Local energies of the compass chain in a field

Each cell n ∈ ℤ has two spins ½, with Pauli matrices (Xₙ, Yₙ, Zₙ) and (X′ₙ, Y′ₙ, Z′ₙ), and

H = Σₙ [−XₙX′ₙ + 0.5 Z′ₙZₙ₊₁ − 0.5 (Zₙ + Z′ₙ)].

Bound the ground-state energy per cell, e, by Barta's inequality with Jastrow functions.

Bounds are rounded outwards (lower ones down, upper ones and ⟨H⟩ up). Gaps come from the printed bounds.

No off-diagonal element in the z basis is positive. The ground state is then nonnegative, so for any ψ > 0, e is an average of the local energy Hψ/ψ per cell over configurations, and at least its minimum. A pattern lists the sites in the order 1, 1′, 2, … and repeats.

For ψ = 1 the local energy is −1.5 on ↑↑, 0.5 on ↓↓, −0.5 on ↑↓↓↑ and −5/6 on ↑↑↑↓↓↑, and a search of all patterns finds nothing lower than −1.5.

For ψ = Πₙ u^((1/2) (Zₙ + Z′ₙ)) v^((1/2) Z′ₙZₙ₊₁), lowering Zₙ and lowering Z′ₙ multiplies ψ by u⁻² v^(−Z′ₙ₋₁ − Zₙ₊₁); lowering Zₙ and raising Z′ₙ, by v^(−Z′ₙ₋₁ + Zₙ₊₁) (with the values before the move).

pattern | local energy | at u = 4/3, v = 5/6
↑↑ | −0.5 − u⁻²v⁻² | −1.3100
↑↓ | −0.5 − v² | −1.1944
↓↓ | 1.5 − u²v⁻² | −1.0600
↑↑↑↓ | −1 − 0.5u⁻² | −1.2813
↑↑↓↓ | −0.5 − 0.5(u⁻²v² + u²v²) | −1.3126
↑↑↓↑↑↓ | −7/6 − (1/3)u⁻²v² | −1.2969

Each piece of the local energy depends on at most four consecutive spins, so a configuration is a path through overlapping words, and the lowest is a cycle. The table shows a few, including the lowest from a search of them all, the pattern ↑↑↓↓, so e ≥ −1.3126.

A matrix-product state of bond dimension 16 gives e ≤ −1.27469. Each row below optimizes one factor for every product of z components of its type. Distances count places in the order above. The factors printed above were simplified, so a row of the same type can do better. A gap is the distance to −1.27469 as a fraction of |e| ≈ 1.27469.

products | factors | e ≥ | gap | some lowest patterns | ⟨H⟩ in ψ | time
one site | 2 | −1.5 | 18% | ↑↑, ↑↑↓↓ | −0.99999 | 0.01 s
pairs, distance ≤ 1 | 4 | −1.302 | 2.1% | ↑↑, ↓↓, ↑↑↓↓ | −1.206 | 0.01 s
pairs, distance ≤ 2 | 6 | −1.302 | 2.1% | ↑↑, ↓↓, ↑↑↓↓ | −1.202 | 0.01 s
pairs, distance ≤ 3 | 8 | −1.2833 | 0.68% | ↑↑, ↑↓, ↓↑ | −1.204 | 0.03 s
pairs, distance ≤ 4 | 10 | −1.2833 | 0.68% | ↑↑, ↑↓, ↓↑ | −1.204 | 0.01 s
pairs, distance ≤ 5 | 12 | −1.2833 | 0.68% | ↑↑, ↑↓, ↓↑ | −1.204 | 0.07 s
pairs, distance ≤ 6 | 14 | −1.2833 | 0.68% | ↑↑, ↑↓, ↓↑ | not computed | 0.4 s
degree ≤ 4, distance ≤ 2 | 8 | −1.302 | 2.1% | ↑↑, ↓↓, ↑↑↓↓ | −1.19699 | 0.01 s
degree ≤ 4, distance ≤ 3 | 16 | −1.2766 | 0.15% | ↑↑, ↑↓, ↓↑ | −1.198 | 0.09 s

So local energies and that state give −1.2766 ≤ e ≤ −1.27469. The lower bound comes from the optimized factors of the row “degree ≤ 4, distance ≤ 3”, by a separate certificate that is not printed. For comparison, locally translation-invariant density matrices on eight spins give e ≥ −1.27556 (0.8 s), a gap of 0.00087, which is 2.2 times narrower than the 0.00191 of local energies. Altogether, with those density matrices, −1.27556 ≤ e ≤ −1.27469.